Ground-state phase diagram of the 4-state Potts model on the honeycomb lattice

The infinite honeycomb lattice consists of the integer points (x, y) with x − y not divisible by 3, with metric R² = x² + xy + y². Each site has one of 4 colours s, and H = Σ J δ(sᵢ, sⱼ), counting each pair once, with couplings labelled by symmetry class.

class | R² | example | pairs per site
1 | 1 | (1,0) to (0,1) | 3/2
2 | 3 | (2,0) to (0,1) | 3
4 | 7 | (−2,0) to (0,1) | 3

Bound the ground-state energy per site, E₀, for all real J₁, J₂ and J₄.

With spatial averages P = ⟨δ(sᵢ, sⱼ)⟩, the energy per site is E = (3/2)J₁P₁ + 3J₂P₂ + 3J₄P₄. An inequality that holds in every state of a small cluster can be averaged over all the cluster's symmetry images. That makes it a linear constraint on these moments in any configuration, periodic or not. Below, a, b, c, … are the values on a cluster's sites, in order, and brackets give the classes of their pairs.

On the triangle a (1,0), b (2,0), c (0,1) [ab, ac in class 1; bc in 2], weights −1, 1, 1 give ⟨Σ N²⟩ = 3 − 4P₁ + 2P₂ ≥ 1, or L₁ = 1 − 2P₁ + P₂ ≥ 0. Here N is the total weight of the sites of one colour, and 4 integers with a given sum have the least Σ N² when as equal as possible.
On the triangle a (0,−1), b (1,0), c (2,0) [bc in 1; ab in 2; ac in 4], weights 1, −1, 1 give ⟨Σ N²⟩ = 3 − 2P₁ − 2P₂ + 2P₄ ≥ 1, or L₂ = 1 − P₁ − P₂ + P₄ ≥ 0.
On (1,0), (3,1), (0,2) [ac in 2; ab, bc in 4], weights 1, −1, 1 give ⟨Σ N²⟩ = 3 + 2P₂ − 4P₄ ≥ 1, or L₃ = 1 + P₂ − 2P₄ ≥ 0.
On the sites of L₂, weights −1, 1, 1 give ⟨Σ N²⟩ = 3 + 2P₁ − 2P₂ − 2P₄ ≥ 1, or L₄ = 1 + P₁ − P₂ − P₄ ≥ 0.
On the centred triangle a (1,−1), b (1,0), c (2,0), d (0,1) [ab, bc, bd in 1; ac, ad, cd in 2], weights 1, −1, 1, 1 give ⟨Σ N²⟩ = 4 − 6P₁ + 6P₂ ≥ 1+1, or L₅ = 1 − 3P₁ + 3P₂ ≥ 0.
On a (0,−1), b (1,0), c (2,0), d (−1,1) [bc in 1; ab, ad, bd in 2; ac, cd in 4], weights 1, 1, −1, 1 give ⟨Σ N²⟩ = 4 − 2P₁ + 6P₂ − 4P₄ ≥ 1+1, or L₆ = 1 − P₁ + 3P₂ − 2P₄ ≥ 0.
On a (0,−1), b (1,−1), c (−1,0), d (1,0), e (2,0), f (−1,1), g (0,1), k (2,1), l (0,2), m (1,2), with [ab] for δ(a, b), add these lines, whose means follow the arrows:
  4([ac] + [km]) + 2[dg] + [ab] + [bd] + [cf] + [de] + [ek] + [fg] + [gl] + [lm] → 18P₁
  4([af] + [bc] + [em] + [kl]) + 3([be] + [fl]) + [ad] + [bg] + [cg] + [df] + [dk] + [dl] + [eg] + [gm] → 30P₂
  −3([ae] + [bk] + [cl] + [fm]) − 6([bl] + [ef]) → −24P₄
  [ag] + [cd] + [dm] + [gk] − 2([bf] + [el]) → 0, in a further class 3, with R² = 4
Over 4¹⁰ states the least sum is −8, so L₇ = 4 + 9P₁ + 15P₂ − 12P₄ ≥ 0.
On the sites of L₇, add:
  4([ac] + [km]) + 2[dg] + [ab] + [cf] + [ek] + [lm] − 2([bd] + [de] + [fg] + [gl]) → 6P₁
  4([ad] + [af] + [bc] + [bg] + [cg] + [df] + [dk] + [dl] + [eg] + [em] + [gm] + [kl]) + 3([be] + [fl]) → 54P₂
  −3([ae] + [bk] + [cl] + [fm]) − 6([bl] + [ef]) → −24P₄
  [ag] + [cd] + [dm] + [gk] − 2([bf] + [el]) → 0, in class 3
Over 4¹⁰ states the least sum is −8, so L₈ = 4 + 3P₁ + 27P₂ − 12P₄ ≥ 0.

These, with the obvious P₁ ≥ 0, P₂ ≥ 0 and P₄ ≥ 0, enclose a polytope with 12 vertices. As E is linear, its least value at a vertex bounds E₀ from below.

vertex | k with Lₖ = 0 | P₁ | P₂ | P₄ | E
I | 1, 2, 3, 4 | 1 | 1 | 1 | (3J₁ + 6J₂ + 6J₄)/2
II | 2, 4 | 0 | 1 | 0 | 3J₂
III | 1, 3, 5, 6 | 2/3 | 1/3 | 2/3 | J₁ + J₂ + 2J₄
IV | 5, 6 | 1/3 | 0 | 1/3 | (J₁ + 2J₄)/2
V | 3, 4 | 0 | 1/3 | 2/3 | J₂ + 2J₄
VI | 5 | 1/3 | 0 | 0 | J₁/2
VII | 7, 8 | 0 | 0 | 1/3 | J₄
VIII | – | 0 | 0 | 0 | 0
IX | 3, 7 | 0 | 2/9 | 11/18 | (4J₂ + 11J₄)/6
X | 1, 2, 5 | 2/3 | 1/3 | 0 | J₁ + J₂
XI | 6, 8 | 2/9 | 0 | 7/18 | (2J₁ + 7J₄)/6
XII | 3, 6, 7, 8 | 4/27 | 2/27 | 29/54 | (4J₁ + 4J₂ + 29J₄)/18

Periodic structures realize these:
I: colour 1 everywhere.
II: colour 1 where x − y ≡ 2 mod 3; otherwise colour 2 (2-site cell).
III: colour 1 where x − y ≡ 1, 2 mod 6; otherwise colour 2 (4-site cell).
IV: colour 1 at (0,1), (2,1); colour 2 at (1,0), (1,2); otherwise colour 3, with periods (3,0), (0,3) (6-site √3×√3 cell).
V: colour 1 where x − y ≡ 1, 5 mod 9; colour 2 for 2, 7; otherwise colour 3 (6-site cell).
VI: colour 1 where y ≡ 0 mod 4; colour 2 for 3; colour 3 for 2; otherwise colour 4 (8-site cell).
VII: colour 1 where 4x − y ≡ 1, 11 mod 12; colour 2 for 8, 10; colour 3 for 2, 4; otherwise colour 4 (8-site cell).
VIII: colour 1 at (0,1), (2,1); colour 2 at (1,0), (1,2); colour 3 at (3,1), (1,3); otherwise colour 4, with periods (2,2), (−2,4) (8-site 2×2 cell).
IX: colour 1 where 4x − y ≡ 1, 8 mod 18; colour 2 for 10, 17; colour 3 for 2, 4, 11, 13; otherwise colour 4 (12-site cell).
X: colour 1 at (0,−1), (1,−1), (−1,0), (1,0), (−1,1), (0,1); colour 2 at (5,0), (5,1), (0,2), (1,2), (1,3), (0,4); otherwise colour 3, with periods (3,3), (−3,6) (18-site 3×3 cell).
XI: colour 1 where 2x + 7y ≡ 1, 5, 7, 20, 22, 26 mod 36; colour 2 for 11, 13, 17, 28, 32, 34; colour 3 for 2, 4, 8, 19, 23, 25; otherwise colour 4 (24-site cell).

No structure was found for XII, so the bounds do not meet everywhere. At J₁ = 0, J₂ = 1, J₄ = −1, for example, XII and IX give −25/18 ≤ E₀ ≤ −7/6, a gap of 5.3% of the range of the realized vertices' energies, −7/6 to 3. A structure found away from the vertices narrows this gap. A realized vertex is a ground state wherever no adjacent vertex (in brackets) is lower, for example:
V: 3J₁ + 4J₂ + 2J₄ ≥ 0 (I), J₂ ≥ J₄ (II), 2J₂ + J₄ ≤ 0 (IX).
VI: J₄ ≥ 0 (IV), J₁ ≤ 0 (VIII), J₁ + 2J₂ ≥ 0 (X).
VII: J₄ ≤ 0 (VIII), 4J₂ + 5J₄ ≥ 0 (IX), 2J₁ + J₄ ≥ 0 (XI), 4J₁ + 4J₂ + 11J₄ ≥ 0 (XII).
VIII: J₂ ≥ 0 (II), J₁ ≥ 0 (VI), J₄ ≥ 0 (VII).
IX: 2J₂ + J₄ ≥ 0 (V), 4J₂ + 5J₄ ≤ 0 (VII), J₁ ≥ 2J₂ + J₄ (XII).
X: J₁ + 4J₂ + 6J₄ ≥ 0 (I), 2J₂ ≥ J₁ (II), J₄ ≥ 0 (III), J₁ + 2J₂ ≤ 0 (VI).
XI: J₁ ≥ J₄ (IV), 2J₁ + J₄ ≤ 0 (VII), 2J₂ + 4J₄ ≥ J₁ (XII).

The last table starts from the box in which each moment has its own range, and admits the Lₖ by cluster size. It counts the region's vertices and those that a structure realizes. The searches whose results were kept took 0.7 s.

inequalities | vertices | realized | relative volume
none | 8 | 3 | 2.93
up to 3 sites | 8 | 5 | 1.06
up to 4 sites | 9 | 8 | 1.004
up to 10 sites | 12 | 11 | 1.000